Power iteration with two-sided bounds for two electrons on an open chain of five sites

The bonds ⟨ij⟩ are 1–2, 2–3, 3–4, 4–5. An up and a down electron hop with amplitude −t, and have energy U on the same site and V on bonded sites. Enclose the lowest eigenvalue E₀ for
  (a) t = 1; U = −2; V = −4
  (b) t = 1; U = 6; V = 2
  (c) t = 1; U = 4; V = 2

Bounds are rounded outwards (lower ones down, upper ones up). Percentages come from the rounded numbers as printed.

(a) Let ψ depend on the particles' sites, in the order named. No off-diagonal element is positive, so by Perron–Frobenius some ground state is nonnegative and has every symmetry. Up to the site permutation (1 5)(2 4), and exchanging the electrons, the amplitudes (with their weights) are ψ₁ on [1,1] (2), ψ₂ on [1,2] (4), ψ₃ on [1,3] (4), ψ₄ on [1,4] (4), ψ₅ on [1,5] (2), ψ₆ on [2,2] (2), ψ₇ on [2,3] (4), ψ₈ on [2,4] (2), ψ₉ on [3,3] (1). The weight w counts the configurations that share an amplitude. H is symmetric for the squared norm Σ wψ², and ⟨H⟩ = Σ wψ(Hψ)/Σ wψ². On the amplitudes, H acts as
  (Hψ)₁ = −2ψ₁ − 2ψ₂
  (Hψ)₂ = −ψ₁ − 4ψ₂ − ψ₃ − ψ₆
  (Hψ)₃ = −ψ₂ − ψ₄ − ψ₇
  (Hψ)₄ = −ψ₃ − ψ₅ − ψ₈
  (Hψ)₅ = −2ψ₄
  (Hψ)₆ = −2ψ₂ − 2ψ₆ − 2ψ₇
  (Hψ)₇ = −ψ₃ − ψ₆ − 4ψ₇ − ψ₈ − ψ₉
  (Hψ)₈ = −2ψ₄ − 2ψ₇
  (Hψ)₉ = −4ψ₇ − 2ψ₉

For any positive ψ, E₀ lies between the least and the greatest ratio Hψ/ψ (Collatz–Wielandt), taken entry by entry. A well-chosen constant minus H amplifies the ground state. Apply −H repeatedly, removing common factors. Each row gives valid bounds, rounded outwards, with the first entry that sets each, and the best are kept:
ψ | Hψ | least ratio | greatest ratio
(1, 1, 1, 1, 1, 1, 1, 1, 1) | (−4, −7, −3, −3, −2, −6, −8, −4, −6) | −8.0000 (ψ₇) | −2.0000 (ψ₅)
(4, 7, 3, 3, 2, 6, 8, 4, 6) | (−22, −41, −18, −9, −6, −42, −51, −22, −44) | −7.3334 (ψ₉) | −3.0000 (ψ₄)
(22, 41, 18, 9, 6, 42, 51, 22, 44) | (−126, −246, −101, −46, −18, −268, −330, −120, −292) | −6.6364 (ψ₉) | −3.0000 (ψ₅)
(126, 246, 101, 46, 18, 268, 330, 120, 292) | (−744, −1479, −622, −239, −92, −1688, −2101, −752, −1904) | −6.5206 (ψ₉) | −5.1111 (ψ₅)
The last ψ has ⟨H⟩ = −6355936/1017044 ≤ −6.2494.

Hence −6.5206 ≤ E₀ ≤ −6.2494, a gap of 12% of the trial energy's depth below the best unsymmetrized configuration (at −4). Numerically (uncertified) E₀ ≈ −6.2740, so the lower bound has 91% of the slack.

(b) Now
  (Hψ)₁ = 6ψ₁ − 2ψ₂
  (Hψ)₂ = −ψ₁ + 2ψ₂ − ψ₃ − ψ₆
  (Hψ)₃ = −ψ₂ − ψ₄ − ψ₇
  (Hψ)₄ = −ψ₃ − ψ₅ − ψ₈
  (Hψ)₅ = −2ψ₄
  (Hψ)₆ = −2ψ₂ + 6ψ₆ − 2ψ₇
  (Hψ)₇ = −ψ₃ − ψ₆ + 2ψ₇ − ψ₈ − ψ₉
  (Hψ)₈ = −2ψ₄ − 2ψ₇
  (Hψ)₉ = −4ψ₇ + 6ψ₉

Apply 5 − H repeatedly:
ψ | Hψ | least ratio | greatest ratio
(1, 1, 1, 1, 1, 1, 1, 1, 1) | (4, −1, −3, −3, −2, 2, −2, −4, 2) | −4.0000 (ψ₈) | 4.0000 (ψ₁)
(1, 6, 8, 8, 7, 3, 7, 9, 3) | (−6, 0, −21, −24, −16, −8, −9, −30, −10) | −6.0000 (ψ₁) | 0.0000 (ψ₂)
(11, 30, 61, 64, 51, 23, 44, 75, 25) | (6, −35, −138, −187, −128, −10, −96, −216, −26) | −2.9219 (ψ₄) | 0.5455 (ψ₁)
(49, 185, 443, 507, 383, 125, 316, 591, 151) | (−76, −247, −1008, −1417, −1014, −252, −678, −1646, −358) | −2.7949 (ψ₄) | −1.3351 (ψ₂)
The last ψ has ⟨H⟩ = −8546426/3400309 ≤ −2.5134.

Hence −2.7949 ≤ E₀ ≤ −2.5134, a gap of 11% of the trial energy's depth below the best unsymmetrized configuration (at 0). Numerically E₀ ≈ −2.5704, so the lower bound has 80% of the slack.

(c) Now
  (Hψ)₁ = 4ψ₁ − 2ψ₂
  (Hψ)₂ = −ψ₁ + 2ψ₂ − ψ₃ − ψ₆
  (Hψ)₃ = −ψ₂ − ψ₄ − ψ₇
  (Hψ)₄ = −ψ₃ − ψ₅ − ψ₈
  (Hψ)₅ = −2ψ₄
  (Hψ)₆ = −2ψ₂ + 4ψ₆ − 2ψ₇
  (Hψ)₇ = −ψ₃ − ψ₆ + 2ψ₇ − ψ₈ − ψ₉
  (Hψ)₈ = −2ψ₄ − 2ψ₇
  (Hψ)₉ = −4ψ₇ + 4ψ₉

Apply 3 − H repeatedly:
ψ | Hψ | least ratio | greatest ratio
(1, 1, 1, 1, 1, 1, 1, 1, 1) | (2, −1, −3, −3, −2, 0, −2, −4, 0) | −4.0000 (ψ₈) | 2.0000 (ψ₁)
(1, 4, 6, 6, 5, 3, 5, 7, 3) | (−4, −2, −15, −18, −12, −6, −9, −22, −8) | −4.0000 (ψ₁) | −0.5000 (ψ₂)
(7, 14, 33, 36, 27, 15, 24, 43, 17) | (0, −27, −74, −103, −72, −16, −60, −120, −28) | −2.8612 (ψ₄) | 0.0000 (ψ₁)
(21, 69, 173, 211, 153, 61, 132, 249, 79) | (−54, −117, −412, −575, −422, −158, −298, −686, −212) | −2.7582 (ψ₅) | −1.6956 (ψ₂)
The last ψ has ⟨H⟩ = −1469092/571925 ≤ −2.5686.

Hence −2.7582 ≤ E₀ ≤ −2.5686, a gap of 7.4% of the trial energy's depth below the best unsymmetrized configuration (at 0). Numerically E₀ ≈ −2.5963, so the lower bound has 85% of the slack.